Bounds on the lowest ²Eu and ⁴A₂g levels of three electrons on four charges 3/2 (square, R = 1.5 bohr)

Three electrons move in the continuum around fixed point charges: X(1), X(2), X(3) and X(4) go round a square of side R, where R = 1.5. In atomic units Ĥ = h₁ + h₂ + h₃ + 1/r₁₂ + 1/r₁₃ + 1/r₂₃, with h = −∇²/2 − (3/2)/r_X(1) − (3/2)/r_X(2) − (3/2)/r_X(3) − (3/2)/r_X(4). Energies omit the Coulomb energy among the centres, 4·(9/4)/1.5 + 2·(9/4)/2.1213 ≈ 8.121. The point group is D4h, with X(1) at (1.06, 0, 0), X(2) at (0, 1.06, 0), X(3) at (−1.06, 0, 0) and X(4) at (0, −1.06, 0). In each of the sectors ²Eu (transforming like x) and ⁴A₂g (transforming like xy(x² − y²)), the levels are E₀ ≤ E₁ ≤ …, with each multiplet counted once. Enclose E₀.

Bounds are rounded outwards (lower ones and ρ down, upper ones up). Percentage gaps come from the printed numbers.

The simplest bound unites the centres. With the hydrogen-like g_A = −∇²/2 − 6/r_A, h = (1/4)g_X(1) + (1/4)g_X(2) + (1/4)g_X(3) + (1/4)g_X(4), so dropping the repulsion and filling each g's shells gives at least −40.5 for doublets (1s² 2s) and −27 for quartets (1s 2s 2p). The states of h below −0.91 are counted by the eigenvalues above 1 of its Birman–Schwinger kernel. Expanding that in 1540 Sturmians, with a bound on the rest, shows that eigenvalue number 29 is at most 0.956, so there are only 28: 5×a₁g + 5×eu + 2×b₁g + 3×a₂u + 2×b₂g + 2×eg + b₂u + b₁u. Gaussian orbitals |i⟩ approximate those, and 2×a₁g + 2×eu + b₂g + eg more allow for correlation. Bounds on their residuals prove h ≥ Σ eᵢ|i⟩⟨i| − 0.91(1 − P), where P projects on all 37. These are the main ones used below, with their radius about the centre of charge and their e:

orbital | √⟨r²⟩ | e
1a₁g | 1.11 | −4.433
1eu | 1.37 | −3.478
1b₁g | 1.60 | −2.585
1a₂u | 1.65 | −2.513
2a₁g | 2.2 | −2.071
1eg | 2.2 | −1.732
2eu | 2.9 | −1.613
3eu | 2.8 | −1.232

Without repulsion a configuration has its bare energy, the sum of its e. Bazley's projection restores part of the repulsion: by Cauchy–Schwarz, 1/r₁₂ is at least the operator that is (Q r₁₂ Q)⁻¹ on a set Q of orbital pairs and 0 elsewhere. One use of it is to split Ĥ into pairs, as half the sum of hᵢ + hⱼ + 2/rᵢⱼ. Each term is then above −6.814 (³Eu) as a triplet and −7.392 (¹A₁g) as a singlet. That gives (3/4)(−6.814 − 7.392) ≥ −10.655 for doublets, which have on average 3/2 pairs of each kind, and (3/2)(−6.814) ≥ −10.221 for quartets, whose three pairs are all triplets. With the three projected repulsions kept together, a state with an electron outside P is only known to lie above the other two electrons' bound plus that electron's −0.91. That is a ceiling on the bounds, at −8.085 − 0.91 = −8.995 for doublets and −7.349 − 0.91 = −8.259 for quartets. With all pairs in Q, the sectors with the lowest bounds are:

sector | lowest configuration | bare | configurations | E₀ ≥
²Eu | (1a₁g)² 1eu | −4.433 − 4.433 − 3.478 = −12.344 | 2250 | −10.315
²B₁g | (1a₁g)² 1b₁g | −4.433 − 4.433 − 2.585 = −11.451 | 1094 | −9.626
²B₂g | 1a₁g (1eu)² | −4.433 − 3.478 − 3.478 = −11.389 | 1152 | −9.546
²A₂u | (1a₁g)² 1a₂u | −4.433 − 4.433 − 2.513 = −11.379 | 1064 | −9.504
²A₁g | 1a₁g (1eu)² | −4.433 − 3.478 − 3.478 = −11.389 | 1216 | −9.412
⁴A₂g | 1a₁g (1eu)² | −4.433 − 3.478 − 3.478 = −11.389 | 527 | −9.694
⁴Eu | 1a₁g 1eu 1b₁g | −4.433 − 3.478 − 2.585 = −10.496 | 999 | −8.880
⁴Eg | 1a₁g 1eu 1a₂u | −4.433 − 3.478 − 2.513 = −10.424 | 931 | −8.814
⁴A₂u | 1a₁g 1eu 1eg | −4.433 − 3.478 − 1.732 = −9.643 | 483 | ceiling
⁴A₁u | 1a₁g 1eu 1eg | −4.433 − 3.478 − 1.732 = −9.643 | 458 | ceiling

The next bare energies in ²Eu are 1a₁g 1eu 1b₁g at −10.496, (1a₁g)² 2eu at −10.479 and (1eu)³ at −10.434. The next bare energies in ⁴A₂g are 1a₁g 1eu 2eu at −9.524, 1a₁g 1eu 3eu at −9.143 and (1eu)² 2a₁g at −9.027. With Q limited to pairs of the lowest orbitals (18 s in all), the ceiling and the first two levels' bounds are:

orbitals | ²Eu ceiling | E₀ ≥ | E₁ ≥ | ⁴A₂g ceiling | E₀ ≥ | E₁ ≥
3 | −9.052 | −10.459 | −9.979 | −8.303 | −9.810 | −9.007
4 | −9.049 | −10.435 | −9.753 | −8.298 | −9.796 | −9.002
5 | −9.046 | −10.431 | −9.750 | −8.298 | −9.796 | −9.002
7 | −9.026 | −10.396 | −9.730 | −8.283 | −9.758 | −8.987
12 | −9.022 | −10.376 | −9.345 | −8.277 | −9.742 | −8.600
17 | −9.015 | −10.366 | −9.183 | −8.274 | −9.735 | −8.442
28 | −9.014 | −10.358 | ceiling | −8.272 | −9.727 | ceiling
32 | −9.001 | −10.336 | ceiling | −8.265 | −9.709 | ceiling
37 | −8.995 | −10.315 | ceiling | −8.259 | −9.694 | ceiling

For a normalized ψ of K symmetrized correlated Gaussians, λ = ⟨Ĥ⟩ is an upper bound and r = (Ĥ − λ)ψ is the residual. If λ < ρ ≤ E₁, then (Ĥ − E₀)(Ĥ − ρ) ≥ 0, which gives Temple's E₀ ≥ λ − ‖r‖²/(ρ − λ). Even with half its kinetic energy, h is certified to stay above −5.6. So with T the electrons' kinetic energy and any s > 0, Ĥ + c ≥ (T + s)/2 for c = 16.8 + s/2. Dividing the product by Ĥ + c discounts the residual's short wavelengths, and gives the weighted bound E₀ ≥ λ − μ(ρ + c)/(ρ − λ) for a certified μ ≥ 2⟨r|(T + s)⁻¹|r⟩. Both norms are rounded up far enough to cover the rounding of λ.

²Eu has ρ = −8.995, s = 2 and c = 17.8:

K | λ | ‖r‖² | μ | Temple's bound | weighted bound | seconds
2 | −10.044 | 5.74 | 0.365 | −15.52 | −13.108 | 0.1
4 | −10.154 | 4.30 | 0.173 | −13.87 | −11.469 | 0.2
8 | −10.206 | 3.52 | 0.0889 | −13.12 | −10.853 | 0.7
16 | −10.236 | 2.33 | 0.0394 | −12.12 | −10.516 | 2.0
32 | −10.249 | 1.45 | 0.0146 | −11.41 | −10.352 | 6.3
64 | −10.2541 | 0.879 | 0.00429 | −10.953 | −10.2842 | 24
128 | −10.25553 | 0.464 | 0.00111 | −10.624 | −10.26329 | 120

In the last row ρ − λ = 1.26053, so the weighted bound subtracts 0.00111·8.805/1.26053 ≤ 0.00776.

⁴A₂g has ρ = −8.259, s = 5 and c = 19.3:

K | λ | ‖r‖² | μ | Temple's bound | weighted bound | seconds
2 | −9.592 | 4.86 | 0.122 | −13.24 | −10.603 | 0.3
4 | −9.636 | 3.27 | 0.0531 | −12.02 | −10.062 | 0.6
8 | −9.659 | 2.14 | 0.0193 | −11.19 | −9.812 | 1.9
16 | −9.6678 | 1.35 | 0.00649 | −10.627 | −9.7187 | 5.0
32 | −9.6703 | 0.730 | 0.00162 | −10.188 | −9.6830 | 19
64 | −9.67097 | 0.354 | 0.000341 | −9.922 | −9.67364 | 67
128 | −9.671093 | 0.149 | 6.97×10⁻⁵ | −9.777 | −9.671638 | 220

In the last row ρ − λ = 1.412093, so the weighted bound subtracts 6.97×10⁻⁵·11.041/1.412093 ≤ 0.000545.

Here are the lower bounds together. In brackets is each one's gap to the best upper bound, relative to the ionization energy (the ion's ground energy, from a separate trial function, less this level's upper bound: −8.057 + 10.255 = 2.198 for ²Eu) and the mean electron repulsion (1.646 for ⁴A₂g).

method | ²Eu | ⁴A₂g
united centres | −40.5 (1376%) | −27 (1053%)
bare | −12.344 (95%) | −11.389 (104%)
pairs | −10.655 (18%) | −10.221 (33%)
Bazley, 37 orbitals | −10.315 (2.7%) | −9.694 (1.4%)
Temple | −10.624 (17%) | −9.777 (6.4%)
weighted | −10.26329 (0.35%) | −9.671638 (0.033%)
E₀ ∈ | [−10.26329, −10.25553] | [−9.671638, −9.671093]

⁴A₂g − ²Eu is in [0.583892, 0.592197], and the first row whose bound on ⁴A₂g proves that order is "pairs". Adding at least 8.121 for the centres puts ²Eu above −2.143, at least 1.232 above separated centres with one 1s electron on a charge 3/2, one 1s electron on another charge 3/2 and one 1s electron on another charge 3/2 (−9/8 − 9/8 − 9/8 = −3.375). Adding at least 8.121 for the centres puts ⁴A₂g above −1.551, at least 1.824 above separated centres with one 1s electron on a charge 3/2, one 1s electron on another charge 3/2 and one 1s electron on another charge 3/2. The lowest doublet is ²Eu, as the same methods give ²B₁g ≥ −9.626, ²B₂g ≥ −9.546, ²A₂u ≥ −9.504 and at least −9.412 in every other sector. The lowest quartet is ⁴A₂g, as the same methods give ⁴Eu ≥ −8.880, ⁴Eg ≥ −8.814 and at least −8.259 in every other sector. The last trial functions have these means, which are not bounds (Σ runs over the electrons or their pairs, and equivalent centres are averaged):

state | kinetic energy | r₁₂ | Σ1/rᵢⱼ | Σ1/r_X(1)
²Eu | 3.912 | 1.88 | 1.931 | 2.683
⁴A₂g | 4.698 | 2.05 | 1.646 | 2.669